Is there a bond in the 14rδ state of LiH³⁺?

An electron in ℝ³ has H = −½Δ − 3/r_A − 1/r_B in atomic units, with A and B fixed R apart. In ξ = (r_A+r_B)/R and η = (r_B−r_A)/R, the level that becomes 14r in the united atom, 14rδ, has axial angular momentum m = 2, no node in ξ and 11 nodes in η. With its energy E(R), does W = E + 3/R have a well, or dip under its limit at infinite R?

Bounds are rounded outwards (lower ones down, upper ones up), with the well's depth rounded down and distances after "good to" up. The percentage comes from the printed numbers.

The levels 3dδ, 4fδ, … differ only in η nodes and never cross. At large R the first 11 go to A's n = 3 to 11 and B's n = 3 to 4, so 14rδ ends at −1/32 on A (in a tie B's state is lower, as it feels the larger neighbour), with n = 12 and parabolic numbers n₁ = 0, n₂ = 9. There W ≈ −1/32 + 2/R − 54/R² − 2744/R³ (uncertified), which repels at long range through the charges 1 and 2 of the fragments.

With E = −2p²/R², 2r_Ar_B(H−E) is the sum of X = −∂(ξ²−1)∂ + 4/(ξ²−1) + p²(ξ²−1) − 4Rξ on ξ > 1 and Y = −∂(1−η²)∂ + 4/(1−η²) + p²(1−η²) − 2Rη on |η| < 1. X's lowest eigenvalue α and Y's twelfth β grow with p and cancel at the level, so 14rδ lies above a trial energy exactly when α + β > 0 there. On Laguerre and Legendre series, X and Y are diagonal plus a sum of squares. Dropping the squares beyond a cut gives exact floors under α and β, and zeroing the coefficients beyond it gives ceilings.
An uncertified scan of the curve suggests three distances, and their energies the trial value W = −0.0235, where p² = 1.5R + 0.01175R²:
R = 100, p² ≈ 267.50: α ≥ −342 and β ≥ 349, so α + β ≥ 7.
R = 120, p² ≈ 349.20: α ≤ −409 and β ≤ 408, so α + β ≤ −1.
R = 140, p² ≈ 440.30: α ≥ −478 and β ≥ 480, so α + β ≥ 2.
So W is under −0.0235 at 120 but above it at 100 and 140, and has a minimum between. Shorter cuts at N Laguerre and L Legendre terms show how many that takes:
N | L | W(100) ≥ | W(120) ≤ | W(140) ≥ | well? | time
2 | 17 | −0.03964 | −0.01913 | −0.06766 | undecided | 10 ms
3 | 19 | −0.03134 | −0.02128 | −0.05556 | undecided | 10 ms
3 | 21 | −0.02338 | −0.02268 | −0.04182 | undecided | 10 ms
3 | 24 | −0.02238 | −0.02363 | −0.02736 | undecided | 20 ms
3 | 27 | −0.02221 | −0.02379 | −0.02329 | yes | 20 ms
4 | 30 | −0.02182 | −0.02380 | −0.02309 | yes | 20 ms

Closer triples narrow it. W(122) is at least 1.2×10⁻⁵ under W(120) and 1.7×10⁻⁵ under W(124). W(121.8) is at least 1.1×10⁻⁷ under W(121.6) and 1.9×10⁻⁷ under W(122). So a minimum lies within 0.2 of 121.8, where W ≤ −0.02381.

Here are more enclosures along 14rδ. The kinetic energy T, and W's slope, which the virial theorem gives as −(W+T)/R from unrounded values, are uncertified.
R | E | W + 1/32 | T | slope
73 | [−0.0517, −0.0516] | [0.0206, 0.0208] | 0.0626 | −0.00071
97 | [−0.0521, −0.0520] | [0.0100, 0.0102] | 0.0438 | −0.00023
122 | [−0.0485, −0.0484] | [0.0073, 0.0075] | 0.0236 | 1.7×10⁻⁶
162 | [−0.0407, −0.0406] | [0.0090, 0.0092] | 0.0220 | 9×10⁻⁷
190 | [−0.0387, −0.0386] | [0.0083, 0.0085] | 0.0281 | −2.8×10⁻⁵
300 | [−0.0354, −0.0353] | [0.0058, 0.0060] | 0.0304 | −1.7×10⁻⁵

To cover the gaps between these points, note that the product RE falls as R grows, with slope −T. So a floor under E at R keeps W ≥ −0.025 inwards as far as (RE + 3)/(−0.025):
E(162) ≥ −0.0407 gives RW ≥ −3.5934, good to 144.
E(144) ≥ −0.0437 gives RW ≥ −3.2928, good to 132.
E(132) ≥ −0.0463 gives RW ≥ −3.1116, good to 124.5.
E(124.5) ≥ −0.0479 gives RW ≥ −2.96355, good to 118.6.
E(118.6) ≥ −0.0491 gives RW ≥ −2.82326, good to 113.
E(113) ≥ −0.0501 gives RW ≥ −2.6613, good to 106.5.
E(106.5) ≥ −0.0511 gives RW ≥ −2.44215, good to 97.7.
E(97.7) ≥ −0.0521 gives RW ≥ −2.09017, good to 84.
E(84) ≥ −0.0526 gives RW ≥ −1.4184, good to 57.
E(57) ≥ −0.048 gives RW ≥ 0.264, good to 0.
That is 10 steps. W ≥ −0.0241 takes 21 steps (0.3 s). W ≥ −0.02386 takes 54 steps (0.9 s).

So the least W for R ≤ 162 is in [−0.02386, −0.02381], a gap of 3.1% of the depth 0.00163 that comes next. Leaving the well outwards costs at least 0.00163 hartree, as W(162) ≥ −0.02218. Its bottom is at least 0.0073 above −1/32, so this well is only metastable.